Two spin-½ fermions in a harmonic trap with a dimple, in one dimension

Two spin-½ fermions (ħ = m = 1) move in the continuum on the whole line, in the potential v(x) = 0.5x² − exp(−x²). They have the softened dipolar repulsion w(r) = 2/(r² + 1)^(3/2). E is the lowest singlet, and E′ the lowest triplet.

Bounds, including those on v, orbital energies and Onsager's cost, are rounded outwards (lower ones down, upper ones up). Tabulated gaps and the percentage recovered come from the printed numbers.

Cutting the line at ±5 with Neumann conditions can only lower E, and v ≥ 12.499 outside. With one or two particles out there, their repulsion dropped and the rest bounded as below, the energy is at least −0.237 + 12.499 = 12.262 or 2 × 12.499 = 24.998. So a lower bound for |x| < 5 holds on the whole line, up to 12.262.

Inside the cuts, orbitals 1 to 5 have energies of at least −0.237, 1.118, 2.238, 3.282, 4.309. Dropping w gives E ≥ −2 × 0.237 = −0.474.

Onsager: w is positive definite, so the two particles with countercharges 0.8 and 0.8 at −0.5 and 0.5 have energy ≥ 0, self-terms included. In place of their repulsion, v gains 0.8w(|x + 0.5|) + 0.8w(|x − 0.5|), at a cost of ½(2 + 0.8² + 0.8²)w(0) + 0.64w(1) ≤ 3.733. The new levels inside the cuts give E ≥ 2 × 1.699 − 3.733 = −0.335, recovering 12% of w's effect (about 1.12).

A preliminary trial state gives E ≤ 0.65. Bazley's inequality w ≥ P[P(w + c)⁻¹P]⁻¹P − c holds for any projection P and shift c > 0. If P keeps the orbital products with energy under the cutoff 0.65 + c, all others stay at or above 0.65, and a finite matrix gives the bound. For the orbitals (1,1) alone, ⟨w⟩ ≈ 1.239 would become 1/0.4843 − 1 ≈ 1.065 at c = 1. The cutoff 1.65 keeps (1,1) and (1,2), where 1/(w + 1) ≈ [[0.484, 0], [0, 0.504]]. From unrounded entries and orbital energies, H becomes [[0.591, 0], [0, 1.865]], which gives 0.591. The best trial state's main configurations in the first eight orbitals have these uncertified weights.
orbitals | energy | in that matrix's lowest state | in the best trial state
(1,1) | −2 × 0.237 = −0.474 | 1.0000 | 0.9484
(1,3) | −0.237 + 2.238 = 2.001 | left out | 0.0283
(2,2) | 2 × 1.118 = 2.236 | left out | 0.0208
(2,4) | 1.118 + 3.282 = 4.400 | left out | 0.0010
(3,3) | 2 × 2.238 = 4.476 | left out | 0.0005
(1,5) | −0.237 + 4.309 = 4.072 | left out | 0.0005
all others | – | under 0.0005 | 0.0005

Rayleigh–Ritz with walls at ±5 gives upper bounds, and gaps are relative to w's effect, 1.12.
c | cutoff | Neumann states | lower | upper | gap | time
1 | 1.65 | 2 | 0.59 | 0.77 | 16% | 30 ms
3 | 3.65 | 6 | 0.638 | 0.656 | 1.6% | 30 ms
7 | 7.65 | 20 | 0.6436 | 0.6452 | 0.14% | 30 ms
15 | 15.65 | 70 | 0.643992 | 0.644068 | 0.0068% | 40 ms
30 | 30.65 | 198 | 0.6440071 | 0.6440106 | 0.00031% | 60 ms
At the fixed cutoff 15.65, c = 0.75 gives 0.643223, c = 7.5 gives 0.643922, c = 15 gives 0.643992 and c = 16.5 gives only the omitted states' 15.65 − 16.5 = −0.85. Altogether 0.6440071 ≤ E ≤ 0.6440106. Even without w, the enclosures of the orbital energies would leave a gap of 1.1×10⁻⁶.

The same method encloses the other state.
state | bound without w (inside the cuts) | main orbitals and weight | lower | upper | minus E
lowest triplet | 0.881 | (1,2), 98% | 1.3758984 | 1.3759030 | [0.7318878, 0.7318959]

Other repulsions give:
w | E | E′ − E
0.2/(r² + 1)^(3/2) | [−0.35086, −0.35085] | [1.28633, 1.28635]
0.5/(r² + 1)^(3/2) | [−0.17065, −0.17064] | [1.18477, 1.18479]
1/(r² + 1)^(3/2) | [0.11785, 0.11786] | [1.02259, 1.02261]
3/(r² + 1)^(3/2) | [1.09260, 1.09261] | [0.49732, 0.49735]